Two qubits with XX coupling, and one mode with transverse coupling

With Pauli matrices X, Y, Z and an untruncated oscillator a, in units of a's quantum,
H = Z₁ + Z₂ + 0.25X₁X₂ + a†a + 0.6(X₁ − X₂)(a + a†).
Bound the ground energy E from below, by sums of squares and by constraints on the ground state's moments.

Bounds are rounded outwards (lower ones down, upper ones up). Gaps and percentages come from the printed numbers, unless stated otherwise.

H is real and commutes with Z₁Z₂(−1)^(a†a) and the relabelling (2 → 1, 1 → 2, a → −a). A Ritz state with up to 12 quanta gives E ≤ −2.46511821, which is S ≈ 0.450 below the uncoupled level at −2.0156. Dropping the square A†A with A = 0.6(X₁ − X₂) + a leaves −0.72 + Z₁ + Z₂ + 0.97X₁X₂, so E ≥ −2.9429, a gap of 1.1 S.

Any other squares A†A may be dropped too, if what remains acts on the qubits alone. Letting A combine a, a† and qubit operators of the same symmetry gives −2.5316, closing 86% of that gap. Further terms in A, the best pair first, with the runners-up in brackets:
X₁X₂a and X₁X₂a†: −2.4694, 99% closed (in their place, the pair with Z₁Z₂a would reach about −2.4884 and that with Y₁Y₂a −2.4952).
Y₁Y₂a and Y₁Y₂a†: −2.4673, 99.5% closed (in their place, the pair with Z₁Z₂a would reach about −2.4673 and that with (Z₁a + Z₂a) −2.4694).
(Z₁a + Z₂a) and (Z₁a† + Z₂a†): −2.46537, 99.9% closed (in their place, the pair with (i(X₁Y₂a + Y₁X₂a)) would reach about −2.46537 and that with Z₁Z₂a −2.46725).

Pruned and rounded, such a certificate is H = R + Σ Qᵢⱼvᵢ†vⱼ, with Q positive semidefinite and given by its lower triangle:
v = (X₁ − X₂, i(Y₁ − Y₂), X₁Z₂ − Z₁X₂, i(Y₁Z₂ − Z₁Y₂), a, a†, X₁X₂a, X₁X₂a†),
Q = [0.404; −0.195, 0.193; 0.195, −0.072, 0.193; −0.06, 0.055, −0.055, 0.027; 0.279, −0.114, 0.068, −0.012, 0.343; 0.021, −0.114, −0.068, −0.012, 0, 0.157; −0.279, 0.068, −0.114, 0.012, −0.146, 0, 0.343; −0.021, −0.068, −0.114, 0.012, 0, 0.146, 0, 0.157].
Expanding reproduces H's terms with oscillators, here up to adjoints and relabelling:
X₁a: 0.279 + 0.021 + 0.279 + 0.021 = 0.6
a†a: 0.343 + 0.157 + 0.343 + 0.157 = 1
iY₁a: 0.114 − 0.114 + 0.114 − 0.114 = 0
X₁Z₂a: 0.068 − 0.068 + 0.068 − 0.068 = 0
iY₁Z₂a: 0.012 − 0.012 + 0.012 − 0.012 = 0
X₁X₂a†a: −2·0.146 + 2·0.146 = 0
What remains is R = −1.948 + 0.532(X₁X₂ + Y₁Y₂) − 0.528Z₁Z₂, whose lowest eigenvalue gives E ≥ −2.484. This short version closes 96% of the first gap.

Allowing every A that is linear in the oscillator is the same as minimizing ⟨H⟩ over moments of degree 2 with all ⟨A†A⟩ ≥ 0, and gives −2.46537. An eigenstate also has ⟨[H, O]⟩ = 0, which that optimum violates. Of the most violated cases, these four gain most, with shares from unrounded bounds:
[H, X₁a] = −0.6 + 0.6X₁X₂ − X₁a + 2iY₁a has the mean 0.0021. Imposed alone, it closes 1.8% of what is left.
[H, X₁X₂a²] = 1.2(X₁a − X₂a) − 2X₁X₂a² + 2i(X₁Y₂a² + Y₁X₂a²) has the mean −0.0091. Imposed alone, it closes under 1% of what is left.
[H, iY₁Z₂a] = −0.6(Y₁Y₂ + Z₁Z₂) + 2X₁Z₂a − iY₁Z₂a − 1.2(Y₁Y₂a² + Y₁Y₂a†a + Z₁Z₂a² + Z₁Z₂a†a) has the mean 0.0021. Imposed alone, it closes under 1% of what is left.
[H, X₁Z₂a] = −0.6Z₂ + 0.6iX₁Y₂ − 0.5iY₂a − X₁Z₂a + 2iY₁Z₂a + 1.2i(X₁Y₂a² + X₁Y₂a†a) has the mean −2.3e-4. Imposed alone, it closes under 1% of what is left.
A ground state has ⟨O†[H, O]⟩ ≥ 0 as well, since O cannot lower its energy. One case limits the fourth moment:
O = a²: ⟨1.2(X₁a†²a − X₂a†²a) + 2a†²a²⟩ ≤ 0.

In the table O runs over the products whose commutator fits the degree, and ⟨Oᵢ†[H, Oⱼ]⟩ is a positive matrix.
constraints | moments | lower bound | gap/S | time
degree 2: squares | 19 | −2.46537 | 5.6e-4 | 10 ms
and [H, O] | 19 | −2.46531 | 4.3e-4 | 20 ms
and O†[H, O] | 19 | −2.46531 | 4.3e-4 | 40 ms
degree 4: squares alone | 44 | −2.46537 | 5.6e-4 | 30 ms
and O†[H, O] for O = a² | 44 | −2.465214 | 2.1e-4 | 30 ms
and [H, O] | 44 | −2.465140 | 4.8e-5 | 30 ms
and O†[H, O] | 44 | −2.46511850* | 6.4e-7 | 0.1 s
*Proved, but the solver was too inaccurate to tell whether these constraints give more.
Squares of degree 4 alone gain nothing, as their quartic terms cannot cancel. The solver's residuals are bounded with the ground state's ‖aᵏψ‖ ≤ 1.2ᵏ, which follows from taking those powers for O. Maximizing ⟨H⟩ under the last row's constraints gives E ≤ −2.4651178 with no trial state.

With ⟨H⟩ held below the Ritz bound, the sixth row encloses these moments of the equal mixture of ground states:
moment | first row's optimum (uncertified) | proved
⟨Z₁⟩ | −0.736 | [−0.7367, −0.7360]
⟨X₁X₂⟩ | −0.484 | [−0.4854, −0.4845]
⟨X₁a⟩ | −0.580 | [−0.581, −0.579]
⟨a²⟩ | 0.696 | [0.694, 0.697]
⟨a†a⟩ | 0.519 | [0.519, 0.521]